13 repelling beads joined by 18 springs

Classical beads a to m move in a plane. Each of the springs ab, bc, bk, bm, cd, ci, de, dj, ef, eg, em, gh, gi, gm, ij, jk, kl, km has the energy r²/2, and each of the 78 pairs of beads adds −ln r, r being their distance. Springs can cross. Enclose the lowest energy E₀.

Bounds are rounded outwards (lower ones down, upper ones up), the best c down, and energies in other dimensions up. Unless stated otherwise, gaps come from the printed bounds, and shares of the gap are rounded so that they add up.

For any w > 0, −ln r ≥ m(w) − wr²/2 with m = (1 + ln w)/2, and equality at w = 1/r². Giving each pair a weight w leaves Σ m(w) plus a quadratic form in the positions, with the matrix Ω = L − L(w), where L is the springs' graph Laplacian and L(w) that of the weights. So Ω ⪰ 0 proves E₀ ≥ Σ m(w).

Equal weights. The degrees are 1, 4, 3, 3, 4, 1, 4, 1, 3, 3, 4, 1, 4, and det(λ − L) = λ(λ − 1)(λ − 3)(λ² − 6λ + 3)(λ² − 8λ + 13)(λ³ − 9λ² + 21λ − 11)². Its lowest nonzero root, 0.5505, must cover the eigenvalue 13w of L(w), so w = 0.04234 (rounded down) and E₀ ≥ −84.32.

Paths. There are 18, 34, 22, 4 pairs at graph distances D = 1, 2, 3, 4. Try w = c/D². By Cauchy–Schwarz a pair's r² is at most D times the sum of r² along a shortest path, so it loads each spring there by c/D, shared equally among such paths. The loads, divided by c, are
ab ef gh kl: 1 + 3/2 + 6/3 + 2/4 = 5
bm em gm km: 1 + 4/2 + 4/3 + 2/4 = 4.8333
bc de gi jk: 1 + 5/2 + 3/3 = 4.5
bk eg: 1 + 4/2 + 3/3 = 4
cd ci dj ij: 1 + 3/2 + 2/3 = 3.1667
Loads up to 1 keep Ω ⪰ 0, so c ≈ 0.2000. The unrounded c gives m ≈ −0.3047, −0.9979, −1.4033, −1.6910 and E₀ ≥ −77.05. Testing Ω directly allows c = 0.2501, for −68.34.

Free weights. E is convex in the Gram matrix of the beads, so its minimum in 12 dimensions is easy to find, and its unrounded distances give the best w, here rounded down.
pairs | D | r | w | m | r in 2D
ab ef gh kl | 1 | 2.318 | 0.186 | −0.3410 | 2.31–2.35
bc de gi jk | 1 | 2.136 | 0.219 | −0.2593 | 2.11–2.15
bk eg | 1 | 1.765 | 0.321 | −0.0682 | 1.54
bm em gm km | 1 | 2.248 | 0.197 | −0.3123 | 2.03–2.70
cd ci dj ij | 1 | 1.718 | 0.338 | −0.0424 | 1.19–1.87
ac df hi jl | 2 | 4.084 | 0.0599 | −0.9075 | 3.91–4.42
ak bl eh fg | 2 | 3.647 | 0.0751 | −0.7945 | 3.38–3.43
am fm hm lm | 2 | 4.428 | 0.051 | −0.9880 | 4.09–5.03
bd bi ce cg dk ej gj ik | 2 | 3.278 | 0.093 | −0.6876 | 2.98–3.98
be bg ek gk | 2 | 4.214 | 0.0563 | −0.9385 | 4.04–4.76
bj ck dg ei | 2 | 2.789 | 0.128 | −0.5279 | 1.78–3.15
cj di | 2 | 1.823 | 0.3 | −0.1020 | 1.32
cm dm im jm | 2 | 2.313 | 0.186 | −0.3410 | 1.47–2.76
ad ai cf ch dl fj hj il | 3 | 5.426 | 0.0339 | −1.1922 | 5.24–6.29
ae ag bf bh el fk gl hk | 3 | 6.329 | 0.0249 | −1.3464 | 5.90–7.02
aj cl dh fi | 3 | 4.987 | 0.0402 | −1.1069 | 4.06–5.38
al fh | 3 | 4.492 | 0.0495 | −1.0029 | 4.03
af ah fl hl | 4 | 8.267 | 0.0146 | −1.6134 | 7.28–9.19
Ω has the diagonal 0.392, 2.526, 1.137, 1.137, 2.526, 0.392, 2.526, 0.392, 1.137, 1.137, 2.526, 0.392, 2.264, and exact elimination finds only the positive pivots 0.392, 0.833, 0.611, 0.627, 1.79, 0.06, 1.62, 0.03, 0.02, 0.02, 0.09, 0.002. So E₀ ≥ −60.85. Weights of 14 digits (0.03 s) give −60.78, and with the best of 150 descents in 2D,
−60.78 ≤ E₀ ≤ −59.03.

Relative to the spring energy, which the virial theorem fixes at 39, the gap is 65% with equal weights, 46% with paths, 24% with the best c and 4.5% with free weights. The relaxed optimum spans 4 dimensions (numerically), with Σx² = 75.7, 13.3, 13.3, 10.1 along its principal axes. The trial has Σx² = 90.0, 28.0. Of the gap, from unrounded values, 3.9% is the quadratic form Ω, and the tangents lose 96.1%, led by the rows of cm (21.8%), bj (19.4%) and cj (9.7%). The best energies found in 1D (−32.96) and in 3D (−60.38) obey the same bound.